Certifying the spin gap of phthalimide in the extended Hubbard model

The molecule is C₈H₅NO₂, with the SMILES O=C1NC(=O)c2ccccc21. Its 11 heavy atoms, numbered in that order, have one π orbital each, and the 12 bonds are 1–2–3–4–5, 6–7–8–9–10–11, 2–11, 4–6 and 6–11. The Hamiltonian is H = −t Σ hᵢⱼ + Σ εᵢnᵢ + U Σ nᵢ↑nᵢ↓ + V Σ (nᵢ − zᵢ)(nⱼ − zⱼ), where hᵢⱼ = Σσ (c†ᵢσ cⱼσ + h.c.) hops along a bond. Here t = 1, U = 3 and V = 1 on the bonds, so energies are in units of t. The site energy εᵢ is −1 on oxygens 1 and 5, −3 on nitrogen 3, and 0 elsewhere. The core charge zᵢ is 2 on atom 3, and 1 elsewhere.

For 12 π electrons in this finite lattice model, E(S) is the lowest energy with total spin S. Which spin lies lowest, and by how much?

Bounds are rounded outwards (lower ones down, upper ones up). Gaps and percentages come from the rounded numbers.

The Hückel levels are −3.690, −2.112, −1.775, −1.455, −1 (twice), 0.186, 0.771, 1.360, 1.487 and 2.228, so 12 free electrons close a shell below a gap of 1.186. The table has the first four of the six possible spins.

S | multiplets | free electrons | E(S) ≤ (Lanczos vector)
0 | 60,984 | −22.06 | −14.511
1 | 98,010 | −20.88 | −13.735
2 | 45,375 | −19.11 | −12.494
3 | 8,470 | −16.29 | −10.671

The trial states suggest Δ = E(1) − E(0) ≈ 0.776, but a positive lower bound on Δ needs a lower bound on E(1) above −14.511. We minimize ⟨H⟩ over moments for which ⟨A†B⟩ is a positive semidefinite matrix, and verify the dual solution in interval arithmetic. The sector enters as ⟨A†Z⟩ = 0 for Z = Σnᵢ − 12 and the total Sᶻ − S and S⁺, which annihilate a multiplet's top state. Moments are averaged over the symmetry (1↔5, 2↔4, 6↔11, 7↔10, 8↔9). Rung 0 draws A and B from 1, cᵢσ, nᵢ, nᵢ↑nᵢ↓, cᵢ↑cᵢ↓ and the spins Sᵢ, and each later rung adds a family, all together with adjoints, spin-rotated images and i ↔ j.

rung | added | moments | seconds | E(0) ≥ | E(1) ≥ | Δ ≥ | Δ ≤
0 | – | 217 and 393 | 0.3 | −18.650 | −17.758 | −3.247 | 4.915
1 | nᵢ↓cᵢ↑ on the 11 atoms | 302 and 563 | 0.5 | −16.986 | −16.319 | −1.808 | 3.251
2 | c†ᵢσ cⱼσ′ and cᵢσ cⱼσ′ on the 12 bonds | 711 and 1645 | 6.9 | −15.257 | −14.603 | −0.092 | 1.522
3 | Sᶻᵢcⱼ↑ + S⁻ᵢcⱼ↓ on the 12 bonds | 1030 and 2283 | 12 | −15.058 | −14.416 | 0.095 | 1.323
4 | nᵢcⱼ↑ on the 12 bonds | 1553 and 3346 | 30 | −14.826 | −14.177 | 0.334 | 1.091

Rung 3 is the first to prove Δ > 0, and the last bracket is 98% as wide as the expected gap. For the other spins, rung 2 without the condition on S⁺ gives E(S) ≥ −13.315 for all S ≥ 2. So the ground state is a singlet, and these bounds put every other spin at least 0.334 higher. The differences of each rung's two lower bounds, 0.667, 0.654, 0.642 and 0.649 from rung 1 on, are only estimates. At rung 2, a rotation-invariant mixture with only ⟨S²⟩ ≥ 2 has 711 moments and gives E(1) ≥ −15.167, a loss of 0.564. Keeping Sᶻ = 1 but dropping the condition on S⁺ gives −14.609, a loss of 0.006.

Some uncertified moments at rung 4, beside the symmetry-averaged trial states', are:

moment | S = 0, optimum | S = 0, trial | S = 1, optimum | S = 1, trial
⟨Sᶻ₁⟩ | 0.000 | 0.000 | 0.268 | 0.332
⟨Sᶻ₂⟩ | 0.000 | 0.000 | 0.044 | 0.048
⟨Sᶻ₃⟩ | 0.000 | 0.000 | 0.031 | 0.026
⟨Sᶻ₆⟩ | 0.000 | 0.000 | 0.062 | 0.062
⟨Sᶻ₇⟩ | 0.000 | 0.000 | 0.053 | 0.007
⟨Sᶻ₈⟩ | 0.000 | 0.000 | 0.057 | 0.037
⟨h₁₂⟩ | 1.472 | 1.552 | 1.052 | 0.947
⟨h₂₃⟩ | 0.768 | 0.734 | 0.840 | 0.852
⟨h₂,₁₁⟩ | 0.764 | 0.684 | 0.982 | 1.038
⟨h₆₇⟩ | 1.160 | 1.188 | 1.041 | 1.006
⟨h₆,₁₁⟩ | 1.074 | 1.123 | 0.908 | 0.903
⟨h₇₈⟩ | 1.260 | 1.269 | 1.247 | 1.376
⟨h₈₉⟩ | 1.205 | 1.230 | 1.095 | 1.041
electrons per orbital at −1.455 | 1.903 | 1.922 | 1.679 | 1.628
electrons per orbital at −1.000 | 1.821 | 1.877 | 1.595 | 1.612
electrons per orbital at 0.186 | 0.296 | 0.188 | 0.861 | 1.005
electrons per orbital at 0.771 | 0.137 | 0.108 | 0.251 | 0.151

For other values of V the first rungs give these lower bounds on Δ.

V | E(0) ≤ | E(1) ≤ | difference | rung 1 | rung 2 | rung 3
0 | −12.976 | −12.353 | 0.623 | −0.161 | −0.059 | 0.286
0.375 | −13.481 | −12.808 | 0.673 | −0.685 | −0.053 | 0.234
0.75 | −14.065 | −13.333 | 0.732 | −1.317 | −0.070 | 0.161
1.5 | −15.624 | −14.748 | 0.876 | −3.010 | −0.189 | −0.115
3 | −23.959 | −22.564 | 1.395 | −4.765 | −0.245 | −0.241